The 4sσ level of NH⁷⁺ at R = 0.8 bohr

An electron in ℝ³ has H = −½Δ − 7/r_A − 1/r_B in atomic units, with A and B fixed 0.8 apart. In ξ = (r_A+r_B)/0.8 and η = (r_B−r_A)/0.8, 4sσ has axial angular momentum m = 0, 3 nodes in ξ and no node in η. We enclose the 4sσ eigenvalue E.

Bounds are rounded outwards (lower ones down, upper ones up). Gaps and percentages come from the printed numbers, unless stated otherwise.

At R = 0 the level is the 4s state of charge 8, at −2. At large R, 4sσ becomes A's n = 4 parabolic state with n₁ = 3, n₂ = 0, at −49/32.

With E = −(25/8)p², 2r_Ar_B(H−E) splits into
X = −∂(ξ²−1)∂ + p²(ξ²−1) − 6.4ξ on ξ > 1 and Y = −∂(1−η²)∂ + p²(1−η²) − 4.8η on |η| < 1.
Let α be X's fourth eigenvalue, and β Y's lowest. Both grow with p, and they cancel at the p of 4sσ. So any p and λ with α ≥ λ ≥ −β prove E ≥ −(25/8)p², and the reverse inequalities prove the reverse.

For a lower bound take p = 0.8 and λ = 2.2, and put ν = 6.4/2p = 4 and x = 1.6(ξ−1). Expand in Laguerre functions, f = e^(−x/2) Σ cₖLₖ(x). X is the diagonal 3.2(k+1/2) − ν(ν−1) − 6.4, plus D†D with D = x d/dx + x/2 − 3. D†D is a sum of squares that link neighbouring k. Dropping the squares that reach k ≥ 6 can only lower X − 2.2. It leaves a diagonal tail ≥ 0.200 and this form, exact in the proof and rounded here:
−19c₀² − 15.8c₁² − 12.6c₂² − 9.4c₃² − 6.2c₄² − 3c₅² + (3c₀ + c₁)² + (2c₁ + 2c₂)² + (c₂ + 3c₃)² + (4c₄)² + (−c₄ + 5c₅)².
Gaussian elimination, here and below on the exact form, gives the pivots −10.0 (c₀), −9.90 (c₁), −5.98 (c₂), 1.10 (c₃), 10.8 (c₄), 19.7 (c₅). Each negative one counts an eigenvalue under λ, and with 3 negative pivots, α ≥ 2.2.

On series Σ (2l+1)uₗPₗ(η) of Legendre polynomials, Y + 2.2 has the form Σ [(2l+1)(l²+l−2.6)uₗ² + 4.8(l+1)(uₗ−uₗ₊₁)² + 0.64(l+1)(l+2)(uₗ−uₗ₊₂)²/(2l+3)]. Dropping the squares that reach l ≥ 4 leaves a tail ≥ 17.4 and this symmetric 4×4 band matrix:
l | diagonal | to l+1 | to l+2 | pivot
0 | 2.627 | −4.8 | −0.4267 | 2.63
1 | 13.37 | −9.6 | −0.768 | 4.60
2 | 41.43 | −14.4 | – | 17.9
3 | 80.97 | – | – | 66.3
With no negative pivot, β ≥ −2.2 and E ≥ −(25/8)(0.8)² ≥ −2.00.

For an upper bound keep every square, but set the coefficients with k ≥ 6 or l ≥ 4 to zero, which can only raise α and β. At p = 0.765, λ = 1.9 and ν = 640/153, X − 1.9 gives
−20.08c₀² − 17.02c₁² − 13.96c₂² − 10.90c₃² − 7.845c₄² − 4.785c₅² + (3.183c₀ + c₁)² + (2.183c₁ + 2c₂)² + (1.183c₂ + 3c₃)² + (0.1830c₃ + 4c₄)² + (−0.8170c₄ + 5c₅)² + (−1.817c₅)²,
with pivots −9.95 (c₀), −10.2 (c₁), −6.70 (c₂), 0.00785 (c₃), −59.5 (c₄), 23.8 (c₅), so α < 1.9. Y + 1.9 gives Σ [(2l+1)(l²+l−2.9)uₗ² + 4.8(l+1)(uₗ−uₗ₊₁)² + 0.585225(l+1)(l+2)(uₗ−uₗ₊₂)²/(2l+3)], which is about −0.12 at (u₀, u₁, u₂, u₃) = (6, 3, 1, 0). So β < −1.9 and E < −1.82.

Keeping N Laguerre and L Legendre terms, and tuning p, gives these bounds on E. The spreads are the distances between the two bounds on α, and on β, at the true p.
N | L | α spread | β spread | lower | upper | gap/(−E) | time
0 | 0 | – | – | −4.16 | none | – | 6 ms
5 | 2 | 5 | 2 | −2.43 | −1.79 | 35% | 7 ms
6 | 4 | 2 | 0.02 | −1.97 | −1.84 | 7.1% | 7 ms
8 | 4 | 4×10⁻⁵ | 0.02 | −1.8457 | −1.8433 | 0.13% | 7 ms
8 | 6 | 4×10⁻⁵ | 9×10⁻⁶ | −1.8434848 | −1.8434788 | 0.00033% | 7 ms
10 | 8 | 3×10⁻⁶ | 7×10⁻¹⁰ | −1.84348305 | −1.84348262 | 2.3×10⁻⁵% | 8 ms
13 | 8 | 1×10⁻⁷ | 7×10⁻¹⁰ | −1.843482959 | −1.843482941 | 9.8×10⁻⁷% | 7 ms
The first row, with no squares, solves 14p + 3.2/p − 10.24/p² = 11.2. With long cuts but one whole group of squares omitted, the bound is −3.38 without D†D (83% too low), −2.20 without 4.8(1−η) (19% too low) and −1.880 without p²(1−η²) (2.0% too low).

Uncertified, the eigenfunctions of X and Y for 4sσ have ⟨ξ⟩ = 3.728, ⟨ξ²⟩ = 24.17, ⟨η⟩ = 0.690 and ⟨η²⟩ = 0.559. So ⟨1/r_A⟩ = (5/2)(3.728 + 0.690)/(24.17 − 0.559) = 0.468, ⟨1/r_B⟩ = (5/2)(3.728 − 0.690)/(24.17 − 0.559) = 0.322. Their unrounded values give ⟨−½Δ⟩ = 1.75 and, by the virial theorem, dE/dR = 0.11.

Going through the united atom's n = 4 shell, cuts that reach a gap of 0.01% before rounding give:
level | ξ, η nodes | p | N | L | E
4sσ | 3, 0 | 0.77 | 7 | 5 | [−1.8436, −1.8434]
4pσ | 2, 1 | 0.80 | 5 | 6 | [−1.9858, −1.9857]
4pπ | 2, 0 | 0.78 | 6 | 5 | [−1.8944, −1.8943]
4dσ | 1, 2 | 0.82 | 4 | 7 | [−2.1074, −2.1072]
4dπ | 1, 1 | 0.80 | 5 | 6 | [−2.0042, −2.0040]
4dδ | 1, 0 | 0.79 | 3 | 5 | [−1.9410, −1.9408]
4fσ | 0, 3 | 0.81 | 4 | 7 | [−2.0317, −2.0315]
4fπ | 0, 2 | 0.80 | 4 | 6 | [−2.0207, −2.0205]
4fδ | 0, 1 | 0.80 | 3 | 5 | [−1.9969, −1.9967]
4fφ | 0, 0 | 0.79 | 3 | 4 | [−1.9689, −1.9686]
This proves 4dσ < 4fσ < 4fπ < 4dπ < 4fδ < 4pσ < 4fφ < 4dδ < 4pπ < 4sσ.